Temple and Schur bounds for Mn₄ as a butterfly

Sites 1, 2 are Mn²⁺ (s = 5/2); sites 3, 4 are Mn³⁺ (s = 2). H = Σ J Sᵢ·Sⱼ over 5 bonds (model values, cm⁻¹):
J = 10 on 1–3, 1–4
J = 3 on 1–2
J = −2 on 2–3, 2–4
Bound E(S), the lowest energy of total spin S, and find the ground state's spin.

Bounds are rounded outwards (lower ones down, upper ones up), and the squared elements w and the terms of Schur's sum are rounded up. Errors and differences come from the printed numbers.

With S(…) summing spins, H is H₀ = 10 S₁·S(3,4) − 2 S(1,3,4)·S₂ plus V = 5 S₁·S₂. If S(3,4) and S(1,3,4) have spins a and b, H₀ has Kambe's levels ε = −5 a(a+1) + 6 b(b+1) − S(S+1) − 35. Also 5 S₁·S₂ ≥ −5×(5/2)×(5/2 + 1) = −43.75.

By Weyl, a sector's nth level is at least its nth ε − 43.75; ρ is this bound for n = 2. Its first Kambe state has ⟨H⟩ = η ≥ E, where each bond of V adds J × projection factors × the dot product of the groups it joins. V's squared elements w to other states follow from 6j symbols, and only nonzero ones are listed. Temple gives E ≥ η − Σw/(ρ − η) if η < ρ. The Schur complement gives E ≥ L if L < ρ and Σ w/(ε − 43.75 − L) ≤ η − L.

S = 4, 19 multiplets: (a, b) = (4, 3/2) at ε = −132.5, (4, 5/2) at −102.5, (3, 3/2) at −92.5, (2, 3/2) at −62.5, …
  η = −132.5 + 5×(−1)×(15/4) = −151.25, and ρ = −146.25.
  To (4, 5/2) at −102.5: w = 5²×50/3 < 416.7
  Temple: E ≥ −151.25 − 416.7/5 ≥ −234.59, worse than Weyl's −176.25.
  Schur: L = −169.32 works, as 416.7/23.07 ≤ 18.063 ≤ 18.07.

S = 3, 20 multiplets: (a, b) = (4, 3/2) at ε = −124.5, (3, 1/2) at −102.5, (4, 5/2) at −94.5, (3, 3/2) at −84.5, …
  η = −124.5 + 5×(−1)×(−1/4) = −123.25, and ρ = −146.25.
  To (4, 5/2) at −94.5: w = 5²×18 = 450
  Temple fails, as η ≥ ρ.
  Schur: L = −153.26 works, as 450/15.01 ≤ 29.981 ≤ 30.01.

S = 5, 15 multiplets: (a, b) = (4, 5/2) at ε = −112.5, (3, 5/2) at −72.5, (4, 7/2) at −70.5, (2, 5/2) at −42.5, …
  η = −112.5 + 5×(−1/7)×(25/4) = −3275/28, between −116.9643 and −116.9642, and ρ = −116.25.
  To (4, 7/2) at −70.5: w = 5²×825/49 < 420.92
  Temple: E ≥ −116.9643 − 420.92/0.7142 ≥ −706.33, worse than Weyl's −156.25.
  Schur: L = −136.17 works, as 420.92/21.92 ≤ 19.2026 ≤ 19.2057.

S = 2, 18 multiplets: (a, b) = (4, 3/2) at ε = −118.5, (3, 1/2) at −96.5, (4, 5/2) at −88.5, (3, 3/2) at −78.5, …
  η = −118.5 + 5×(−1)×(−13/4) = −102.25, and ρ = −140.25.
  To (4, 5/2) at −88.5: w = 5²×12 = 300
  Temple fails, as η ≥ ρ.
  Schur: L = −140.26 works, as 300/8.01 ≤ 37.454 ≤ 38.01. Only L < ρ stops L from rising, although V doesn't couple the first state to the second.

Diagonalization certifies −159.4777 ≤ E(4) ≤ −159.4776. Errors from that upper end, relative to η − E ≈ −151.25 + 159.4776 = 8.2276, with Schur and Ritz keeping the lowest Kambe states exactly:
  Weyl: ≥ −176.25 (204%)
  Temple: ≥ −234.59 (913%)
  1 state: ≥ −169.32 (120%), ≤ −151.25 (100%)
  2 to 5 states: ≥ −160.04 (6.8%), ≤ −158.77 (8.6%)
  9 states: ≥ −159.4846 (0.085%), ≤ −159.455 (0.27%)
  16 states: ≥ −159.4777 (<0.01%), ≤ −159.4776 (<0.01%)
Second-order perturbation theory, −151.25 − 416.7/30 ≈ −165.14, is too low by 69% of η − E.

For other spins Weyl gives E(1) ≥ −158.25 from (4, 3/2), E(0) ≥ −126.25 from (4, 5/2), E(6) ≥ −126.25 from (4, 7/2), and no less for the rest. So S = 4 is lowest, by between −158.25 + 159.4776 = 1.2276 and −123.25 + 159.4777 = 36.2277 cm⁻¹.